A one-dimensional cluster ABC with contact forces

The real line holds one particle A of mass 1, one particle B of mass 3 and one particle C of mass 5. H = Σpᵢ²/2mᵢ + Σgᵢⱼδ(xᵢ − xⱼ) over three pairs (ħ = 1), where g(AB) = −1, g(AC) = 0 and g(BC) = −4. Is ABC stable, and where is the bottom E of its spectrum?

Decimal bounds, including those on the margin of stability, are rounded outwards (lower ones down, upper ones up). Percentages come from the printed bounds.

A pair of reduced mass μ has the cusp exp(−κ|x|), with κ = −μg: κ(AB) = 1 × 3/4 = 3/4, κ(AC) = 0 × 5/6 = 0 and κ(BC) = 4 × 15/8 = 15/2. So AB is bound at −½ × 3/4 × 1 = −3/8 and BC is bound at −½ × 15/2 × 4 = −15.

Hall–Post: the internal kinetic energy is the sum of the pairs' relative ones with weights (mᵢ + mⱼ)/9, and each weight divides that pair's energy. That gives E ≥ −(3/8)/(4/9) − 15/(8/9) = −567/32 ≥ −17.7188.

Barta: E is at least the least Hψ/ψ of any positive ψ. The product ψ of the three cusps cancels every δ, and decays in each gap at the rate a = Σκ of the pairs spanning it. With vᵢ = −∂ᵢ ln ψ/mᵢ, the three orderings up to reflection have
ordering | a | v | Hψ/ψ = −Σ½mv² | probability
ABC | 3/4, 15/2 | −3/4, −9/4, 3/2 | −9/32 − 243/32 − 45/8 = −27/2 | 1/2
ACB | 3/4, 33/4 | −3/4, −3/2, 11/4 | −9/32 − 45/8 − 363/32 = −69/4 | 5/11
BAC | 33/4, 15/2 | −11/4, 3/4, 3/2 | −363/32 − 9/32 − 45/8 = −69/4 | 1/22
The least value, in ACB and BAC, proves E ≥ −69/4 = −17.2500. The probabilities go as 1/Πa, and averaging gives E ≤ −123/8 = −15.3750.

The v need not be a gradient. Squaring ∂ᵢ + mᵢvᵢ proves E ≥ −max Σ½mv² whenever the separation speeds of two neighbours, before and after their exchange, add up to at least −2g: 2 for AB, 0 for AC and 8 for BC. The optimum rounds to this, with v reversed and negated in mirror images.
ordering | v | Σ½mv²
ABC | −0.95, −2.38, 1.61 | 15.4281
ACB | −0.82, −1.4, 2.61 | 15.45435
BAC | −2.61, 0.82, 1.4 | 15.45435
In ACB, for instance, AC has −0.58 + 0.58 = 0 with CAB and CB has 4.01 + 3.99 = 8 with ABC. Hence E ≥ −15.45435.

For an upper bound, let the rate in a gap depend freely on the two groups that it separates: a = 0.85 for A–BC, 8 for B–AC and 7.8 for C–AB.
ordering | probability, rounded to sum to 1 | v | Σ½mv² | contacts Σga
ABC | 0.4805 | −0.85, −139/60, 1.56 | 14.50 | −0.85 − 31.2 = −32.05
ACB | 0.4685 | −0.85, −1.43, 8/3 | 16.14 | −32
BAC | 0.0510 | −8/3, 0.2, 1.56 | 16.77 | −8
The unrounded entries give E ≤ −15.4165, and sums of 3, 8 and 24 such functions give −15.4235, −15.4286 and −15.4291 (0.44 s).

Against E ≤ −15.4291, relative gaps are 15% for Hall–Post, 12% for Barta and 0.085% for the unrounded v, whose bound is −15.4422 (8 ms). Uncertified, the optimum's multipliers (and the trial state) give probability 0.480 (0.476) to ACB, 0.464 (0.471) to ABC and 0.056 (0.053) to BAC, while ⟨δ⟩ is 0.88 (0.85) for AB, 0.79 (0.79) for AC and 7.50 (7.50) for BC.

Thresholds are −15 for A + BC, −3/8 for C + AB and 0 for B + AC. So ABC is stable, by at least 0.4291 and at most 0.4422, against A + BC.